Bounds on two electrons on six charges 5/4 (regular octahedron, R = 1.5 bohr) carried over from other molecules

Two electrons move in the continuum around fixed point charges: X(1) and X(2) are the poles of a regular octahedron with every edge R, and X(3), X(4), X(5) and X(6) go round its equator, where R = 1.5. In atomic units Ĥ = h₁ + h₂ + 1/r₁₂, with h = −∇²/2 − (5/4)/r_X(1) − (5/4)/r_X(2) − (5/4)/r_X(3) − (5/4)/r_X(4) − (5/4)/r_X(5) − (5/4)/r_X(6). Energies omit the Coulomb energy among the centres, 12·(25/16)/1.5 + 3·(25/16)/2.121 ≈ 14.710. The point group is Oh, with X(1) at (0, 1.06, 0) and the others placed by symmetry. How well do certified results for other charges and sizes bound the energy E of its lowest singlet and triplet, with no new integral?

Bounds are rounded outwards (lower ones down, upper ones up), with L/κ and its weighted sum rounded down and the cost of missing charge up. Percentages come from the printed numbers.

Let another molecule have the certified lower bound L, and fit on some of these centres when enlarged κ times. Scaling gives κT − ΣZ/r + 1/r₁₂ ≥ L/κ with its charges Z, where T is the kinetic energy. Averaging over equivalent placings shares those charges out. From a library of solved molecules of comparable charge and size, a linear program picks some, with weights w that use no more repulsion than Ĥ has (Σw ≤ 1), and leave a share t = 1 − Σwκ ≥ 0 of T. If charges totalling z are missing once w is rounded down, they and tT are bounded like a hydrogenic atom, which costs z²/t for singlets and 5z²/(8t) for triplets. Then E is at least Σ wL/κ less that cost. Each row names a molecule, its charges and the centres that it is put on, and κ is the first two centres' distance here over that in the molecule (rounded up if irrational).

singlets of diatomics | L | κ | Z at X(1) | L/κ | w
Li₂⁴⁺ (3, 3) on X(1), X(2) | −10.670 | 2.12132/3 ≈ 0.70711 | 1 | −15.090 | 0.428
C₂¹⁰⁺ (6, 6) on X(1), X(2) | −44.857 | 2.12132/1.25 ≈ 1.69706 | 2 | −26.433 | 0.41
weighted sum |  | 0.99843768 | 1.248 | −17.2961 | 0.838

With z = 6·0.002 and t = 0.00156232, E ≥ −17.2961 − 0.0922 = −17.3883.

singlets of up to five centres | L | κ | Z at X(1) | L/κ | w
H₅³⁺ (1, 1, 1, 1, 1) on X(1), X(3), X(4), X(5), X(6) | −4.992 | 1.5/2 = 0.75 | 5/6 | −6.656 | 0.25
H₅³⁺ (1, 1, 1, 1, 1) on X(1), X(3), X(4), X(5), X(6) | −3.654 | 1.5/3 = 0.5 | 5/6 | −7.308 | 0.125
He₄H⁷⁺ (1, 2, 2, 2, 2) on X(1), X(3), X(4), X(5), X(6) | −15.513 | 1.5/1.25 = 1.2 | 1.5 | −12.928 | 0.625
weighted sum |  | 1 | 1.25 | −10.6575 | 1

No charge is missing, so E ≥ −10.6575.

singlets of up to six centres | L | κ | Z at X(1) | L/κ | w
H₆⁴⁺ (1, 1, 1, 1, 1, 1) on X(1), X(2), X(3), X(4), X(5), X(6) | −6.132 | 2.12132/2.828427 ≈ 0.75 | 1 | −8.176 | 25/36
He₄H₂⁸⁺ (2, 2, 2, 1, 2, 1) on X(1), X(2), X(3), X(4), X(5), X(6) | −24.443 | 2.12132/1.131371 ≈ 1.875 | 5/3 | −13.037 | 1/6
He₆¹⁰⁺ (2, 2, 2, 2, 2, 2) on X(1), X(2), X(3), X(4), X(5), X(6) | −21.488 | 2.12132/1.767767 ≈ 1.2 | 2 | −17.907 | 5/36
weighted sum |  | 1 | 1.25 | −10.3377 | 1

No charge is missing, so E ≥ −10.3377. From above, the library's best singlet trial function for this shape, that of H₆⁴⁺ (1, 1, 1, 1, 1, 1) on X(1), X(2), X(3), X(4), X(5), X(6), with κ = 0.75, has T ≤ 1.250, 1/r₁₂ ≤ 0.588 and Σ1/r ≥ 1.327 at X(1)/X(2)/X(3)/X(4)/X(5)/X(6), so E ≤ 1.250/0.75² + (0.588 − 7.5·1.327)/0.75 ≤ −10.263.

triplets of diatomics | L | κ | Z at X(1) | L/κ | w
Li₂⁴⁺ (3, 3) on X(1), X(2) | −10.670 | 2.12132/3 ≈ 0.70711 | 1 | −15.090 | 0.428
C₂¹⁰⁺ (6, 6) on X(1), X(2) | −44.837 | 2.12132/1.25 ≈ 1.69706 | 2 | −26.421 | 0.41
weighted sum |  | 0.99843768 | 1.248 | −17.2912 | 0.838

With z = 6·0.002 and t = 0.00156232, E ≥ −17.2912 − 0.0577 = −17.3489.

triplets of up to five centres | L | κ | Z at X(1) | L/κ | w
H₅³⁺ (1, 1, 1, 1, 1) on X(1), X(3), X(4), X(5), X(6) | −5.949 | 1.5/1.25 = 1.2 | 5/6 | −4.958 | 1/18
H₅³⁺ (1, 1, 1, 1, 1) on X(1), X(3), X(4), X(5), X(6) | −4.488 | 1.5/2 = 0.75 | 5/6 | −5.984 | 4/9
He₅⁸⁺ (2, 2, 2, 2, 2) on X(1), X(3), X(4), X(5), X(6) | −16.246 | 1.5/1.25 = 1.2 | 5/3 | −13.539 | 0.5
weighted sum |  | 1 | 1.25 | −9.7045 | 1

No charge is missing, so E ≥ −9.7045.

triplets of up to six centres | L | κ | Z at X(1) | L/κ | w
H₆⁴⁺ (1, 1, 1, 1, 1, 1) on X(1), X(2), X(3), X(4), X(5), X(6) | −5.535 | 2.12132/2.828427 ≈ 0.75 | 1 | −7.380 | 25/36
He₄H₂⁸⁺ (2, 2, 2, 1, 2, 1) on X(1), X(2), X(3), X(4), X(5), X(6) | −21.294 | 2.12132/1.131371 ≈ 1.875 | 5/3 | −11.357 | 1/6
He₆¹⁰⁺ (2, 2, 2, 2, 2, 2) on X(1), X(2), X(3), X(4), X(5), X(6) | −19.671 | 2.12132/1.767767 ≈ 1.2 | 2 | −16.393 | 5/36
weighted sum |  | 1 | 1.25 | −9.2947 | 1

No charge is missing, so E ≥ −9.2947. From above, the library's best triplet trial function for this shape, that of H₆⁴⁺ (1, 1, 1, 1, 1, 1) on X(1), X(2), X(3), X(4), X(5), X(6), with κ = 0.75, has T ≤ 1.706, 1/r₁₂ ≤ 0.447 and Σ1/r ≥ 1.281 at X(1)/X(2)/X(3)/X(4)/X(5)/X(6), so E ≤ 1.706/0.75² + (0.447 − 7.5·1.281)/0.75 ≤ −9.181.

Solving this system directly shows the losses. In brackets is each bound's distance from the direct upper bound, relative to the ionization energy (the ion's ground energy, from a separate trial function, less this level's upper bound: −5.572 + 10.280 = 4.708 for ¹A₁g, −5.572 + 9.187 = 3.615 for ³T₁u):

spin | direct enclosure | direct, without electron repulsion | carried lower bounds | carried upper bound
singlet | [−10.2809750, −10.2808851] | −11.146 (18%) | −17.3883 (151%), −10.6575 (8.0%), −10.3377 (1.2%) | −10.263 (0.38%)
triplet | [−9.187335, −9.187226] | −9.800 (17%) | −17.3489 (226%), −9.7045 (14%), −9.2947 (3.0%) | −9.181 (0.17%)

The carried bounds alone put the triplet at least 0.9683 above the singlet.